Intermediate Hamiltonians for a stretched-exponential well in two dimensions

In the continuum in two dimensions, H = −∇² + V(r) (ħ = 1, mass ½), with V(r) = −e^(−√r). Bound the lowest level E with m = 0 and with |m| = 1, by splitting off a solvable Coulomb Hamiltonian H₀ and projecting the rest on N functions. Errors, in brackets, are relative to the binding energy.

Bounds are rounded outwards (lower ones down, upper ones up), and the Sturmians' κ and Z in the safe direction. Errors come from the printed numbers.

Write H = H₀ + W with W > 0. By Cauchy–Schwarz, W ≥ Σ|i⟩(B⁻¹)ᵢⱼ⟨j| for any N functions, where Bᵢⱼ = ⟨i|1/W|j⟩. Bazley takes H₀'s lowest eigenstates, so the levels are bounded below by those of an N×N matrix, but capped at the first level of H₀ that is left out. Ritz's upper bound uses ⟨i|W|j⟩ in place of B⁻¹. Integrals and eigenvalues are enclosed in interval arithmetic, and errors are measured from the middle of a validated node count's interval. The tables give that matrix's lowest eigenvalue, the cap, and the resulting bounds.

For m = 0, −0.131208486 < E < −0.131208485, and the next level is between −0.01078 and −0.01077. The base potential −0.58/r leaves W = 0.58/r − e^(−√r). H₀'s levels begin −0.3364, −841/22500 and −0.013456, and its first two reduced radial functions are √r e^(−29r/50) and (1 − 29r/75)√r e^(−29r/150). In the first, ⟨1/W⟩ ≈ 23.90888, whose inverse 0.0418255 replaces ⟨W⟩ ≈ 0.352934. For N = 2, with normalized functions, B ≈ [[23.90888, −9.865760], [−9.865760, 65.54976]] and B⁻¹ ≈ [[0.0445951, 0.00671191], [0.00671191, 0.0162658]].
N | matrix's lowest | cap | lower | Ritz | lower, next level
1 | −0.2946 | −841/22500 | −0.295 (125%) | 0.017 (113%) | −0.0374 (247%)
2 | −0.2920 | −0.013456 | −0.292 (123%) | −0.061 (54%) | −0.0210 (95%)
3 | −0.2915 | −0.00686531 | −0.292 (123%) | −0.064 (51%) | −0.0210 (95%)
4 | −0.2914 | −0.00415309 | −0.292 (123%) | −0.065 (50%) | −0.0210 (95%)
6 | −0.2912 | −0.00199053 | −0.292 (123%) | −0.066 (50%) | −0.0210 (95%)

Bound Coulomb states are not complete, but the Sturmians Sₙ, which are √r e^(−κr) times Laguerre polynomials orthonormal in the weight 1/r, are. With a base −Z/r, they make H₀ + κ² diagonal, with entries 2κ(n + 0.5) − Z for n = 0, 1, …. Projecting W on Sₙ/r then proves E ≥ −κ² if that diagonal plus B⁻¹ is positive, and no omitted entry is negative. Any Z ≥ 0.55 keeps W positive, and Z is taken about as large as the omitted entries allow. The Ritz column uses its own κ, at which −κ² is its result. For N = 1, κ = 0.3658 and Z = 1.09 give the entries −0.7242 and 0.0074, and B⁻¹ ≈ 0.724246 lifts the first to 0.000046. For N = 2, κ = 0.36247 and Z = 1.8 give the entries −1.43753, −0.71259 and 0.01235. Then B ≈ [[0.6906522, −0.05783897], [−0.05783897, 0.7317847]], and the sum [[0.0200245, 0.115203], [0.115203, 0.663038]] has determinant 5.3×10⁻⁶.
N | κ | Z | lower | Sturmian Ritz | time
1 | 0.3658 | 1.09 | −0.1339 (2.1%) | −0.116 (12%) | 80 ms
2 | 0.36247 | 1.8 | −0.13139 (0.14%) | −0.1289 (1.8%) | 0.2 s
3 | 0.362258 | 2.5 | −0.131231 (0.017%) | −0.13094 (0.20%) | 0.3 s
4 | 0.362234 | 3.2 | −0.1312135 (0.0038%) | −0.131170 (0.029%) | 0.5 s
6 | 0.3622283 | 4.7 | −0.13120935 (0.00066%) | −0.1312051 (0.0026%) | 0.9 s
From below, one Sturmian beats the best result with six bound states.

For |m| = 1, −0.02197688 < E < −0.02197687, and the next level is between −0.0001284 and −0.0001283. With the base −0.58/r, H₀'s levels begin −841/22500, −0.013456 and about −0.00686531, and its first two reduced radial functions are r^(3/2) e^(−29r/150) and (1 − 29r/375)r^(3/2) e^(−29r/250). In the first, ⟨1/W⟩ ≈ 71.2277, whose inverse 0.0140395 replaces ⟨W⟩ ≈ 0.0155570. For N = 2, with normalized functions, B ≈ [[71.2277, 4.70881], [4.70881, 72.2178]] and B⁻¹ ≈ [[0.0141003, −0.000919378], [−0.000919378, 0.0139069]].
N | matrix's lowest | cap | lower | Ritz | lower, next level
1 | −0.02334 | −0.013456 | −0.0234 (6.5%) | −0.02182 (0.71%) | −0.0135 (10400%)
2 | −0.02331 | −0.00686531 | −0.0234 (6.5%) | −0.02183 (0.67%) | −0.00687 (5250%)
3 | −0.02330 | −0.00415309 | −0.0233 (6.0%) | −0.02183 (0.67%) | −0.00416 (3140%)
4 | −0.02329 | −0.00278017 | −0.0233 (6.0%) | −0.02183 (0.67%) | −0.00279 (2070%)
6 | −0.02329 | −0.00149511 | −0.0233 (6.0%) | −0.02183 (0.67%) | −0.00150 (1070%)

The deeper base −2.2/r, tuned for N = 6, has the levels −121/225, −0.1936 and −121/1225. In its lowest state, ⟨1/W⟩ ≈ 1.614649, whose inverse 0.619330 replaces ⟨W⟩ ≈ 0.857135. For N = 2, with normalized functions, B ≈ [[1.614649, −0.5949584], [−0.5949584, 4.641161]] and B⁻¹ ≈ [[0.650034, 0.0833290], [0.0833290, 0.226145]].
N | matrix's lowest | cap | lower | Ritz | lower, next level
1 | 0.0816 | −0.1936 | −0.194 (783%) | 0.320 (1560%) | −0.194 (151000%)
2 | −0.01997 | −121/1225 | −0.0988 (350%) | −0.0163 (26%) | −0.0988 (76900%)
3 | −0.022670 | −121/2025 | −0.0598 (172%) | −0.02127 (3.2%) | −0.0598 (46500%)
4 | −0.022679 | −0.04 | −0.0400 (82%) | −0.02133 (2.9%) | −0.0400 (31100%)
6 | −0.022679 | −121/5625 | −0.02268 (3.2%) | −0.02133 (2.9%) | −0.0216 (16700%)
The cap sets the lower bound on E at N = 1, 2, 3 and 4.

With Sturmians, the entries are 2κ(n + 1.5) − Z. For N = 1, κ = 0.1504 and Z = 0.74 give the entries −0.2888 and 0.012, and B⁻¹ ≈ 0.28892496 lifts the first to 0.00012. For N = 2, κ = 0.14881 and Z = 1.04 give the entries −0.59357, −0.29595 and 0.00167. Then B ≈ [[1.6550671, 0.23942446], [0.23942446, 1.4438845]], and the sum [[0.0254848, −0.102651], [−0.102651, 0.413648]] has determinant 4.5×10⁻⁶.
N | κ | Z | lower | Sturmian Ritz | time
1 | 0.1504 | 0.74 | −0.02263 (3.0%) | −0.0174 (21%) | 0.1 s
2 | 0.14881 | 1.04 | −0.02215 (0.79%) | −0.02168 (1.4%) | 0.2 s
3 | 0.14851 | 1.33 | −0.022056 (0.36%) | −0.02186 (0.53%) | 0.4 s
4 | 0.14837 | 1.6 | −0.022014 (0.17%) | −0.02186 (0.53%) | 0.6 s
6 | 0.148267 | 2.2 | −0.0219832 (0.029%) | −0.021936 (0.19%) | 0.9 s
From below, one Sturmian beats the best result with six bound states.